Band minimum with Rashba spin–orbit coupling and a Zeeman term, in a hexagonal lattice with plane group p31m

A spin-½ particle in the infinite plane has H = p² + 1.5 p₁σy − 1.5 p₂σx + 1.5 σz + V, where p₁ and p₂ are the components of −i∇ along ∇x and across it (on the side of ∇y), and

V = −0.4 C₁ − 0.4 C₂ − 0.1 C₃
C₁ = cos x + cos y + cos(x − y)
C₂ = sin(2x − y) − sin(x − 2y) − sin(x + y)
C₃ = sin(3x − 2y) + sin(3x − y) − sin(2x − 3y) − sin(2x + y) − sin(x − 3y) − sin(x + 2y)

The coordinates are the phases bᵢ·r of the cell's reciprocal basis, so ∇² = ∂x² + ∂x∂y + ∂y², with energies in units of ħ²b₁²/2m. Reciprocal vectors G = (h, j) have integer entries, and |G|² = h² + hj + j². Bound its least energy E₁ over all Bloch vectors.

Bounds are rounded outwards (lower ones down, upper ones up), and squared distances are rounded up. Percentages come from the printed numbers.

Term by term V ≥ −(0.4×3 + 0.4×3 + 0.1×6) = −3, and subdividing the cell proves V ≥ v = −1.63. First bound E₀, the least energy of p² + V, whose eigenfunction is positive and so fully symmetric.

function | t = p² | mean square
f₁ = 1 | 0 | 1
f₂ = cos x + cos y + cos(x − y) | 1 | 3/2
f₃ = cos(2x − y) + cos(x − 2y) + cos(x + y) | 3 | 3/2
f₄ = sin(2x − y) − sin(x − 2y) − sin(x + y) | 3 | 3/2
f₅ = cos 2x + cos 2y + cos(2x − 2y) | 4 | 3/2
f₆ = sin(3x − 2y) + sin(3x − y) − sin(2x − 3y) − sin(2x + y) − sin(x − 3y) − sin(x + 2y) | 7 | 3
f₇ = sin(4x − 2y) − sin(2x − 4y) − sin(2x + 2y) | 12 | 3/2
f₈ = sin(4x − 3y) + sin(4x − y) − sin(3x − 4y) − sin(3x + y) − sin(x − 4y) − sin(x + 3y) | 13 | 3

C₁f₁ = f₂
C₂f₁ = f₄
C₃f₁ = f₆
Vf₁ = −0.4 f₂ − 0.4 f₄ − 0.1 f₆
C₁f₂ = (3/2) f₁ + f₂ + f₃ + (1/2) f₅
C₂f₂ = (1/2) f₆
C₃f₂ = f₄ + (1/2) f₆ + f₇ + (1/2) f₈
Vf₂ = −0.6 f₁ − 0.4 f₂ − 0.4 f₃ − 0.1 f₄ − 0.2 f₅ − 0.25 f₆ − 0.1 f₇ − 0.05 f₈

Orthogonal to f₁ and f₂, p² + V ≥ t + v ≥ 3 − 1.63 = 1.37. So E = −0.443 is a lower bound if the Schur complement of p² + V − E on f₁ and f₂ is nonnegative. Each other function lowers that by at most the product of its couplings over t + v − E, which leaves [[a, b], [b, c]], with
a = 0.443 − 0.24/1.813 − 0.03/5.813 ≥ 0.3054
c = 1.5645 − 0.255/1.813 − 0.06/2.813 − 0.1875/5.813 − 0.015/10.813 − 0.0075/11.813 ≥ 1.3682
|b| = |−0.6 − 0.06/1.813 − 0.075/5.813| ≤ 0.646
As a > 0 and ac ≥ b², E₀ ≥ −0.443. From above, f₁ + u f₂ has energy (−1.2 u + 0.9 u²)/(1 + 1.5 u²), and u = 0.46 gives E₀ ≤ −0.274. More functions give −0.369 ≤ E₀ ≤ −0.368.

Without V the least energy is min [p² − √(2.25 p² + 2.25)] = −1.5, so E₁ ≥ −3.13. Multiplying the minimizing spinor plane wave by that eigenfunction gives E₁ ≤ E₀ − 1.5 ≤ −1.86. Completing squares, H = (p₁ + 0.75σy)² + (p₂ − 0.75σx)² − 1.125 + 1.5σz + V. A gauge field, even a matrix one, can't bring the kinetic energy below that of the spinor's modulus, so this diamagnetic inequality gives E₁ ≥ E₀ − 1.125 − 1.5 ≥ −3.00. Or give a share s of p² to the spin terms and the rest to V, and add the two parts' least energies. These rows include the best of s = 0.1, 0.2, …, 0.9:

s | spin part ≥ | lattice part ≥ | E₁ ≥
0.4 | −1.81 | −0.55 | −2.36
0.6 | −1.54 | −0.68 | −2.22
0.8 | −1.50 | −0.87 | −2.37

V's symmetries, with the spin turned to match and time reversed for each reflection, leave 1/6 of the zone, a quadrilateral with corners Γ = (0, 0), M = (1/2, 0), M′ = (0, 1/2) and K = (1/3, 1/3). Keep 146 spinor waves, and use H ≥ p² − 1.5 |p| − 3.13 on the rest, with |p| ≥ |G| − max |k|, in a Schur complement at energy 0.4, to get a lower matrix. Cut the domain into cells, and let μ be the lower matrix's least eigenvalue at k, which is at most the lowest band there. For any point c, μ − |k − c|² is concave in k, so its least value at the corners bounds the whole cell. With rounded entries, eight triangles give E₁ ≥ −2.13:

corners | μ there | c | squared distance to c | least difference
Γ, (0, 1/4), (1/6, 1/6) | −2.09, −2.09, −2.10 | (0.09, 0.09) | 0.03, 0.02, 0.02 | −2.12
Γ, (1/4, 0), (1/6, 1/6) | −2.09, −2.09, −2.10 | (0.09, 0.09) | 0.03, 0.02, 0.02 | −2.12
(0, 1/4), M′, (1/6, 1/6) | −2.09, −2.10, −2.10 | (0.08, 0.33) | 0.02, 0.03, 0.03 | −2.13
(1/12, 1/3), M′, K | −2.10, −2.10, −2.10 | (0.17, 0.42) | 0.03, 0.03, 0.03 | −2.13
(1/6, 1/6), (1/12, 1/3), K | −2.10, −2.10, −2.10 | (0.25, 0.25) | 0.03, 0.03, 0.03 | −2.13
(1/6, 1/6), (1/3, 1/12), K | −2.10, −2.10, −2.10 | (0.25, 0.25) | 0.03, 0.03, 0.03 | −2.13
(1/4, 0), M, (1/6, 1/6) | −2.09, −2.10, −2.10 | (0.33, 0.08) | 0.02, 0.03, 0.03 | −2.13
(1/3, 1/12), M, K | −2.10, −2.10, −2.10 | (0.42, 0.17) | 0.03, 0.03, 0.03 | −2.13

Ritz's value at K gives E₁ ≤ −2.09195. The slack is the distance to the best upper bound, as a share of E₀ − E₁ ≈ 1.72. Now bisect the worst cell repeatedly, each half keeping its parent's bound if that is better. Here the corner values and distances aren't rounded.

method | E₁ ≥ | slack | time
diamagnetic | −3.00 | 53% | –
sharing, s = 0.6 | −2.22 | 7.4% | –
two triangles | −2.174 | 4.8% | 38 ms
eight triangles | −2.113 | 1.2% | 0.2 s
30 triangles | −2.0972 | 0.31% | 0.9 s
120 triangles | −2.0932 | 0.073% | 3.7 s
500 triangles | −2.09213 | 0.010% | 16 s

So −2.09213 ≤ E₁ ≤ −2.09195. At Γ the band is at least −2.0877, so the minimum isn't there. The spin terms gain between 1.14 and 1.15 times what they do without V. At other couplings:

spin–orbit terms times | E₀ − E₁ | without V | a near-best k
0.5 | [1.54, 1.55] | 1.50 | (0, 0)
1 | [1.72, 1.73] | 1.50 | (0.33, 0.33)
1.5 | [2.13, 2.14] | 1.71 | (0, 0)